Freezing one spin at a time: a lower bound for a C₁₁H₁₁ cation with one hexagon in the Hubbard model

The neutral parent is C₁₁H₁₁, with the SMILES [CH2]c1cc(C=C)ccc1C=C. Its 11 carbons, numbered in that order, have one π orbital each, and the 11 bonds are 1–2–3–4–5–6, 7–8–9–10–11, 2–9 and 4–7. The Hamiltonian is H = −t Σ hᵢⱼ + U Σ nᵢ↑nᵢ↓, where hᵢⱼ = Σσ (c†ᵢσ cⱼσ + h.c.) hops along a bond. Here t = 1 and U = 3, so energies are in units of t.

We bound E₀, the lowest energy of this finite lattice model with 10 π electrons, from below using only 11×11 matrices.

Bounds are rounded outwards (lower ones down, upper ones up), unless marked “about”. Gaps and percentages come from the printed numbers.

The Hückel levels are ±2.282, ±1.697, ±1.254, ±1, ±0.582 and 0, so 10 free electrons close a shell below a gap of 0.582. Minimizing the one-body part and the interaction separately gives about −13.63. From above, the best determinant found, which breaks spin symmetry with |n↑ − n↓| up to 0.76, gives −7.190 and a Lanczos vector of spin 0 over 213,444 determinants gives E₀ ≤ −8.510, a correlation energy of 1.320.

Every multiplet has a state with five electrons of each spin. Write H = H↑ + H↓, where H↑ has the up spins' one-body terms and half of the interaction. The down electrons don't move in H↑ (a Falicov–Kimball model), so its minimum is found by freezing them on five atoms, raising those by 1.5, and filling the lowest five levels. H↓ has the same minimum. There are 462 patterns, and all were bounded in interval arithmetic in 0.04 s. These are the lowest eight and the highest two. A bond is cut if just one of its ends holds a frozen electron.

frozen on | equivalent patterns | bonds cut | moving electrons there | energy ≥
{1, 3, 7, 9, 11} | 1 | 9 | 0.95 | −4.6897
{1, 3, 5, 7, 11} | 1 | 8 | 0.92 | −4.6853
{1, 3, 5, 9, 11} | 1 | 9 | 0.96 | −4.6653
{1, 5, 7, 9, 11} | 1 | 9 | 0.98 | −4.6320
{1, 3, 6, 9, 11} | 1 | 8 | 0.96 | −4.6224
{1, 6, 7, 9, 11} | 1 | 8 | 0.97 | −4.6218
{1, 3, 5, 7, 9} | 1 | 10 | 1.01 | −4.6032
{1, 3, 6, 7, 11} | 1 | 7 | 0.99 | −4.6007
{2, 3, 4, 8, 9} | 1 | 5 | 1.43 | −3.8514
{3, 4, 7, 8, 9} | 1 | 4 | 1.58 | −3.7929

With {1, 3, 7, 9, 11} frozen, the filled levels are −1.779, −1.363, −0.721, −0.603 and −0.223, and the next is 1.115. Before rounding, the filled levels add up to the table's first energy, so E₀ ≥ 2×(−4.6897) = −9.3794. That closes 83% of the distance from −13.63 to the upper bound and leaves 66% of the correlation energy.

Nothing yet makes the frozen and the moving electrons share one density, as the two spins do at Sᶻ = 0 in any multiplet. Adding Σ wᵢ(nᵢ↑ − nᵢ↓) to H↑ and subtracting it from H↓ leaves H unchanged, and keeps the halves mirror images. A moving electron now pays wᵢ and a frozen one −wᵢ. The table gives densities per spin and atom for the pattern above, each rounded on its own, and tuned values of w, with w₁ = 0.

atom | frozen | moving | trial state | w
1 | 1 | 0.12 | 0.40 | 0
2 | 0 | 0.72 | 0.45 | 0.2
3 | 1 | 0.20 | 0.46 | 0.12
4 | 0 | 0.70 | 0.46 | 0.18
5 | 0 | 0.48 | 0.49 | 0.17
6 | 0 | 0.63 | 0.49 | 0.11
7 | 1 | 0.22 | 0.43 | 0.13
8 | 0 | 0.77 | 0.46 | 0.16
9 | 1 | 0.25 | 0.43 | 0.15
10 | 0 | 0.76 | 0.47 | 0.15
11 | 1 | 0.16 | 0.46 | 0.08

lowest patterns now | bonds cut | filled levels' sum ≥ | Σw over the pattern | energy ≥
{2, 3, 5, 7, 8} | 7 | −3.6766 | 0.78 | −4.4566
{4, 6, 8, 9, 11} | 8 | −3.7763 | 0.68 | −4.4563
{2, 4, 6, 9, 11} | 9 | −3.7352 | 0.72 | −4.4552
{2, 6, 7, 9, 11} | 8 | −3.7852 | 0.67 | −4.4552
{3, 5, 7, 9, 11} | 10 | −3.8047 | 0.65 | −4.4547
{2, 6, 8, 10, 11} | 7 | −3.7527 | 0.7 | −4.4527

So E₀ ≥ 2×(−4.4566) = −8.9132, and the gap shrinks by 54%, to 31% of the correlation energy. For other U and electron numbers N the same steps give:

U | N | a lowest pattern at w = 0 | bonds cut | E₀ ≥ | with tuned w | E₀ ≤ (determinant)
−4 | 10 | {2, 4, 6, 8, 10} | 11 | −27.274 | −26.986 | −25.096
0.5 | 10 | {1, 3, 7, 9, 11} | 9 | −12.687 | −12.546 | −12.470
2 | 10 | {1, 3, 7, 9, 11} | 9 | −10.461 | −10.058 | −9.031
4 | 10 | {1, 3, 5, 7, 11} | 8 | −8.556 | −8.049 | −5.943
8 | 10 | {1, 3, 5, 7, 11} | 8 | −6.646 | −6.109 | −3.747
16 | 10 | {1, 3, 5, 7, 11} | 8 | −5.215 | −4.797 | −2.737
3 | 8 | {1, 5, 6, 11} | 3 | −10.418 | −9.778 | −8.225
3 | 12 | {2, 4, 5, 6, 8, 10} | 9 | −6.380 | −5.914 | −4.190